A moment hierarchy for spins 1 on a nonagonal bipyramid

All 11 sites have spin s = 1. H = Σ J Sᵢ·Sⱼ over 27 bonds:
J = 1 on the path 1–2–…–10, 1–9, 1–10, 1–11, 2–10, 2–11, 3–10, 3–11, 4–10, 4–11, 5–10, 5–11, 6–10, 6–11, 7–10, 7–11, 8–10, 8–11, 9–11
It has 177,147 states and 36 site symmetries. Enclose its ground-state energy E₀.

Bounds are rounded outwards (lower ones down, upper ones up). Gaps and percentages come from the printed bounds.

Luttinger–Tisza. As a matrix, J + diag(μ) ⪰ 0 for μ = 1.88 on {1…9} and 4.64 on {10,11}. Then H + ½Σ μSᵢ² is a sum of squares, and E₀ ≥ −½Σ μ s(s+1) = −½(9×1.88×2 + 2×4.64×2) ≥ −26.200. With s² instead, unentangled states have ⟨H⟩ ≥ −13.100.

Or split H into solvable pieces and their symmetry images, and add up the minima. S(A) sums the spins on the sites A:
  0.25 S(1,2,10)² ≥ 0 [18 images]
Pairs in several pieces get their full J: 2×0.5 = 1 on 1–2, 1–10 (and pairs equivalent by symmetry). Subtract the squares' s(s+1) terms, 13.5×2 = 27. So E₀ ≥ −27.

From above, couple spins of sizes a and b to c (a ⊗ b → c), step by step. In a coupled state Sᵢ acts as gᵢS(A) (projection theorem), with g = 1 at first. Joining A to B adds the energy K times the product S(A)·S(B), where K = Σ J gᵢgⱼ over the bonds between them:
  Align S(1,3,5) to 3: g = 1/3.
  Align S(2,4,9) to 3: g = 1/3.
  Align S(6,8) to 2: g = 1/2.
  Align S(10,11) to 2: g = 1/2.
  S(6,8) with S₇, 2 ⊗ 1 → 1: product (2 − 6 − 2)/2 = −3, K = 2×1×(1/2) = 1, energy −3; g scales by (6 − 3)/2 = 3/2 and −1/2.
  S(1,3,5) with S(2,4,9), 3 ⊗ 3 → 3: product (12 − 12 − 12)/2 = −6, K = 5×1×(1/3)×(1/3) = 5/9, energy −10/3; g scales by 1/2 and 1/2.
  S(1…5,9) with S(6,7,8), 3 ⊗ 1 → 4: product (20 − 12 − 2)/2 = 3, K = 2×1×(1/6)×(3/4) = 0.25, energy 0.75; g scales by (12 + 3)/20 = 3/4 and 1/4.
  S(1…9) with S(10,11), 4 ⊗ 2 → 2: product (6 − 20 − 6)/2 = −10, K = 12×1×(1/8)×(1/2) + 4×1×(3/16)×(1/2) + 2×1×(−1/8)×(1/2) = 1, energy −10.
So E₀ ≤ −3 − 10/3 + 0.75 − 10 = −187/12, with S = 2.

Matrix-product states of spin 1 keeping 10, 30 and 71 multiplets (2 s) certify E₀ ≤ −16.828, −17.028 and −17.035. From below, minimize ⟨H⟩ over moments that obey ⟨O†O⟩ ≥ 0 for O in a growing span of operators, and two commutator conditions that any ground state meets. Quadratics are Sᵢ·Sⱼ, Sᵢ×Sⱼ and the symmetric traceless tensors SᵢᵃSⱼᵇ (also with i = j). Gaps are relative to the best trial energy, −17.035:
  the identity and the 11 spins, which is Luttinger–Tisza with the best μ (6 moments, <0.1 s): E₀ ≥ −26.195, gap 54%
  + quadratics on the 27 bonds (54 moments, <0.1 s): E₀ ≥ −19.028, gap 12%
  + quadratics on all 55 pairs (92 moments, 0.2 s): E₀ ≥ −17.942, gap 5.3%
  + ⟨[H, Sᵢ·Sⱼ×Sₖ]⟩ = 0 (92 moments, <0.1 s): E₀ ≥ −17.941, gap 5.3%
  + ⟨[O†, [H, O]]⟩ ≥ 0 (92 moments, 0.5 s): E₀ ≥ −17.806, gap 4.5%
  + Sᵢ(Sⱼ·Sₖ) and Sᵢ·Sⱼ×Sₖ on connected sites (625 moments, 2 s): E₀ ≥ −17.411, gap 2.2%
So −1.5829 ≤ E₀/11 ≤ −1.5486. Entanglement gains at least −13.1 + 17.035 = 3.935, and the enclosure's width, 0.376, is 9.6% of that.

The quadratics gain 8.253 in reaching −17.942. That bound falls to −18.955 (12% of the gain lost) without Sᵢ·Sⱼ, falls to −22.599 (56% of the gain lost) without Sᵢ×Sⱼ and falls to −17.945 (under 1% of the gain lost) without the tensors.

Uncertified mean ⟨Sᵢ·Sⱼ⟩ in the last relaxation (trial state in brackets):
  distance 1: −0.926 (−1.004) on 9 pairs like 1–2, −0.504 (−0.444) on 18 pairs like 1–10
  distance 2: 0.728 (0.685) on 9 pairs like 1–3, −0.167 (−0.222) on 9 pairs like 1–4, 0.258 (0.208) on 9 pairs like 1–5, 1.000 (1.000) on 10–11
The pieces' gap of 58% arises as the trial state's unrounded correlations give 0.25 S(1,2,10)² ≈ 0.55 against 0.

With ⟨H⟩ at most the trial energy, quadratics and commutators certify that in any ground state ⟨Sᵢ·Sⱼ⟩, averaged over the 18 pairs like 1–10, is in [−0.715, −0.325], out of [−2, 1]. Likewise S(S+1) ≤ 15.2, so the total spin is at most 3.